Be³⁺ in a spherical cavity with a screening cloud: hypervirial bounds

In atomic units, H = −½∇² − 4/r + 3 − (4/9)r² acts in the 3D continuum region r < 1.5, with ψ = 0 at r = 1.5. The terms after the first two are the potential of a uniform cloud of charge −3 that fills the ball. Use moments of the density to locate E, the lowest level with ℓ = 1, and its force on the wall at r = R = 1.5, meaning −∂E/∂R at fixed potential. Levels are counted within that sector.

Bounds, including intermediate ones, are rounded outwards (lower ones down, upper ones up). Gaps come from the printed numbers.

With r = 1.5x and e = 4.5E, u = r × (radial function) obeys −u″ + Qu = eu, where Q = 2/x² − 12/x + 27/2 − (9/2)x². Let ∫u² dx = 1 and w = u′(1)². For g(0) = 0, the commutator with g∂ + ∂g gives ⟨Dg⟩ = g(1)w, where Dg = ½g‴ + 2(e − Q)g′ − Q′g. So
  g = x: w = 2e + 12⟨1/x⟩ − 27 + 18⟨x²⟩
  g = x²: w = 4e⟨x⟩ − 4⟨1/x⟩ + 36 − 54⟨x⟩ + 27⟨x³⟩
  g = x³: w = 6e⟨x²⟩ − 5 + 60⟨x⟩ − 81⟨x²⟩ + 36⟨x⁴⟩
  g = x⁴: w = 8e⟨x³⟩ + 84⟨x²⟩ − 108⟨x³⟩ + 45⟨x⁵⟩
  g = x⁵: w = 10e⟨x⁴⟩ + 14⟨x²⟩ + 108⟨x³⟩ − 135⟨x⁴⟩ + 54⟨x⁶⟩
  g = x⁶: w = 12e⟨x⁵⟩ + 40⟨x³⟩ + 132⟨x⁴⟩ − 162⟨x⁵⟩ + 63⟨x⁷⟩
  g = x⁷: w = 14e⟨x⁶⟩ + 81⟨x⁴⟩ + 156⟨x⁵⟩ − 189⟨x⁶⟩ + 72⟨x⁸⟩
If Dg > 0 inside and g(1) ≤ 0, the two sides have opposite signs, so no level has that e. Dg is linear in e, so checking two energies excludes all between. The windows below are placed knowing the levels, from local-energy bounds.

The terms 3 − (4/9)r² are at least 2. Removing the wall at r = 1.5 lowers every level, to the Coulomb level n = 1 + 1 = 2, so E ≥ −4²/(2·2²) + 2 = 0. The search therefore starts at e = 0.

g = 4x − 17x² + 18x³ − 5x⁴ has g(1) = 0 and
  x·Dg = e(8x − 68x² + 108x³ − 40x⁴) + 116 − 810x + 1998x² − 1806x³ + 81x⁴ + 648x⁵ − 225x⁶.
At e = 0 that is 116 − 810x + 1998x² − 1806x³ + 81x⁴ + 648x⁵ − 225x⁶, which stays above 1.9 on 0 < x < 1, coming closest near x = 1.
At e = 2 that is 116 − 794x + 1862x² − 1590x³ + x⁴ + 648x⁵ − 225x⁶, which stays above 0.29 on 0 < x < 1, coming closest near x = 0.40.
This excludes 0 ≤ e ≤ 2.

g = x + 3x² − 33x³ + 66x⁴ − 52x⁵ + 15x⁶ has g(1) = 0 and
  x·Dg = e(2x + 12x² − 198x³ + 528x⁴ − 520x⁵ + 180x⁶) + 246x − 2142x² + 7507x³ − 12063x⁴ + 7812x⁵ + 540x⁶ − 2808x⁷ + 945x⁸.
At e = 2 that is 250x − 2118x² + 7111x³ − 11007x⁴ + 6772x⁵ + 900x⁶ − 2808x⁷ + 945x⁸, which stays above 0.49x on 0 < x < 1, coming closest near x = 0.74.
At e = 5 that is 256x − 2082x² + 6517x³ − 9423x⁴ + 5212x⁵ + 1440x⁶ − 2808x⁷ + 945x⁸, which stays above 0.34x on 0 < x < 1, coming closest near x = 0.64.
This excludes 2 ≤ e ≤ 5.

g = x + 2x² − 160x³ + 705x⁴ − 1172x⁵ + 852x⁶ − 228x⁷ has g(1) = 0 and
  x·Dg = e(2x + 8x² − 960x³ + 5640x⁴ − 11720x⁵ + 10224x⁶ − 3192x⁷) + 4 + 845x − 9708x² + 55790x³ − 168582x⁴ + 246456x⁵ − 141867x⁶ − 20196x⁷ + 53676x⁸ − 16416x⁹.
At e = 17 that is 4 + 879x − 9572x² + 39470x³ − 72702x⁴ + 47216x⁵ + 31941x⁶ − 74460x⁷ + 53676x⁸ − 16416x⁹, which stays above 0.37 on 0 < x < 1, coming closest near x = 0.65.
At e = 24 that is 4 + 893x − 9516x² + 32750x³ − 33222x⁴ − 34824x⁵ + 103509x⁶ − 96804x⁷ + 53676x⁸ − 16416x⁹, which stays above 0.51 on 0 < x < 1, coming closest near x = 0.26.
This excludes 17 ≤ e ≤ 24.

Local-energy bounds show that the lowest level is the only one between e = 5 and 17, with the next Δ ≈ 34.1 higher. For each degree of g, linear programs extend chains of excluded windows inwards from those two values until the steps become small, each aimed part of the way to the known level and checked exactly. On what is left, any g with g(1) = 1 puts w between the extremes of Dg.
degree | new windows | e ≥ | e ≤ | gap/Δ | w ≥ | w ≤ | seconds
4 | 0 | 5 | 17 | 0.35 | 14 | 41 | 0.06
6 | 3 | 5 | 17 | 0.35 | 15 | 41 | 0.1
8 | 15 | 7.65 | 8.62 | 0.028 | 20.0 | 22.1 | 0.4
10 | 13 | 8.137 | 8.213 | 0.0022 | 21.05 | 21.23 | 0.5
12 | 20 | 8.160 | 8.175 | 4.4e-4 | 21.107 | 21.139 | 0.8
14 | 11 | 8.1626 | 8.1711 | 2.5e-4 | 21.113 | 21.132 | 0.7
16 | 11 | 8.1639 | 8.1662 | 6.7e-5 | 21.1158 | 21.1205 | 0.9
The best of these give 1.81420 ≤ E ≤ 1.81472, and the force w/(2R³) = w/6.75 lies between 3.12826 and 3.12897.

The eigenfunction has e ≈ 8.16, ⟨1/x⟩ ≈ 2.198, ⟨x⟩ ≈ 0.5220 and ⟨x²⟩ ≈ 0.3009 (uncertified), so the first relation reads w ≈ 16.32 + 26.38 − 27.00 + 5.42 ≈ 21.1.